22 + 3 unequal charges on the sphere S² with the Riesz repulsion 1/r²

25 classical particles lie on the unit sphere in ℝ³: 22 of kind A with charge q = 1 and 3 of kind B with charge q = 3. A pair at chord distance r has the energy qq′ times 1/r². Enclose the lowest total energy E₀.

Bounds are rounded outwards (lower ones down, upper ones up). Unless stated otherwise, gaps come from the printed bounds, and shares of the gap are rounded so that they add up.

With t = x·y = 1 − r²/2, two unit charges have f(t) = 1/(2 − 2t). The zonal polynomials of S² are P₁ = t, P₂ = (3t² − 1)/2, P₃ = (5t³ − 3t)/2, P₄ = (35t⁴ − 30t² + 3)/8, … By the addition theorem, Σ_ij z_i z_j P_k(t_ij) ≥ 0 for any weights z.

First take z = q. Then any h = Σ c_k P_k ≤ f with c₁, c₂, … ≥ 0 gives E₀ ≥ [961c₀ − 49h(1)]/2, as Σq = 31 and Σq² = 49. That is the Delsarte–Yudin problem for M = 961/49 ≈ 19.612 equal particles. If their low multipoles vanished, a particle's partners would have Σ t^j = M⟨t^j⟩ − 1, with the uniform average ⟨t^j⟩, that is −1, 5.5374, −1, 2.9224, −1, 1.8017, … The best h of degree m touches f at the nodes t of their Gauss or Radau rule, with weights w, and proves 24.5 Σ w f. The table uses the unrounded t and w.
m | t (w) | f(t) | lower bound
1 | −0.054 (18.61) | 0.4745 | 216
2 | −1 (4.61), 0.258 (14) | 0.2500, 0.6735 | 259.3
3 | −0.607 (9.13), 0.479 (9.48) | 0.3111, 0.9594 | 292.4
4 | −1 (1.99), −0.349 (9.25), 0.573 (7.37) | 0.2500, 0.3706, 1.170 | 307.5
5 | −0.802 (4.8), −0.112 (7.9), 0.631 (5.91) | 0.2775, 0.4497, 1.355 | 315.9
6 | −1 (0.96), −0.661 (5.27), −0.010 (6.98), 0.649 (5.41) | 0.2500, 0.3011, 0.4950, 1.424 | 318.0

A single h touches f at the same t for all pairs, whatever their charges. Instead give pairs of the kinds a and b their own h_ab = c_ab + Σ G_k[a, b] P_k ≤ f. If the matrices G_k are positive semidefinite, each multipole term T_k = ½ Σ_ij q_i q_j G_k[a_i, a_j] P_k(t_ij) is nonnegative, and E is a constant plus Σ_pairs qq′(f − h_ab) + Σ T_k. A certificate of degree 4, checked in interval arithmetic, is
h_AA = 0.8259 + 1.167 P₁ + 0.939 P₂ + 0.604 P₃ + 0.256 P₄
h_AB = 0.7899 + 0.999 P₁ + 0.714 P₂ + 0.378 P₃ + 0.123 P₄
h_BB = 0.7409 + 0.856 P₁ + 0.543 P₂ + 0.238 P₃ + 0.06 P₄
The G_k pass an exact positivity test, with determinants 0.00095, 8.1×10⁻⁵, 0.00087, 0.00023. The constant is qq′c_ab for each pair, less ½q² Σ_k G_k[a, a] for each particle:
E₀ ≥ 231 × 0.8259 + 198 × 0.7899 + 27 × 0.7409 − 11 × 2.966 − 13.5 × 1.697 = 311.6519.

Semidefinite programs give the best certificates. The middle columns are the dual optimum's nearest shell with at least 0.05 partners, as t (partners), and are uncertified.
degree | A around A | A around B | B around B | lower bound | seconds
1 | −0.016 (21) | −0.083 (22) | −0.154 (2) | 216 | 0.05
2 | 0.308 (16.18) | 0.215 (15.44) | 0.111 (2) | 260.3 | 0.08
4 | 0.641 (8.23) | 0.508 (8.85) | 0.34 (1.04) | 312.1 | 0.1
6 | 0.743 (5.11) | 0.57 (8.27) | 0.31 (0.16) | 328.06 | 0.2
8 | 0.756 (4.49) | 0.62 (6.84) | −0.163 (0.9) | 330.989 | 0.2
13 | 0.758 (4.43) | 0.621 (6.83) | −0.115 (0.52) | 331.098 | 0.5
22 | 0.758 (4.42) | 0.621 (6.81) | −0.12 (0.57) | 331.121 | 0.8

The best of 800 numerical descents (point group C3) has its nearest pairs in these ranges (up to four in a row).
pairs | t (partners) | energy of all such pairs
A around A | 0.8 to 0.67 (4.36), 0.44 to 0.12 (6), 0.01 (0.27), −0.1 to −0.53 (6.55) | 185.757
A around B | 0.66 to 0.56 (7), 0.12 to 0.04 (5), −0.24 (1), −0.44 to −0.49 (2) | 134.374
B around B | −0.14 (2) | 11.801
So 331.121 ≤ E₀ ≤ 331.932. Relative to the upper bound, the gap is 4.2% with a single h of degree 6, and with matrices 35% at degree 1, 22% at 2, 6.0% at 4, 1.2% at 6, 0.28% at 8, 0.25% at 13 and 0.24% at 22.

From unrounded values, the last gap comes from f − h on AA pairs (32%), f − h on AB pairs (16%), T₇ (10%), T₆ (8%) and other terms, each no larger (34% in all). In the degree-22 certificate, the top eigenvectors of G₁, G₂, …, times the charges, weight a B 2.36, 2.02, 1.65, 1.21, 0.72, 0.15, −0.53, −1.73 times as much as an A, against the charge ratio 3.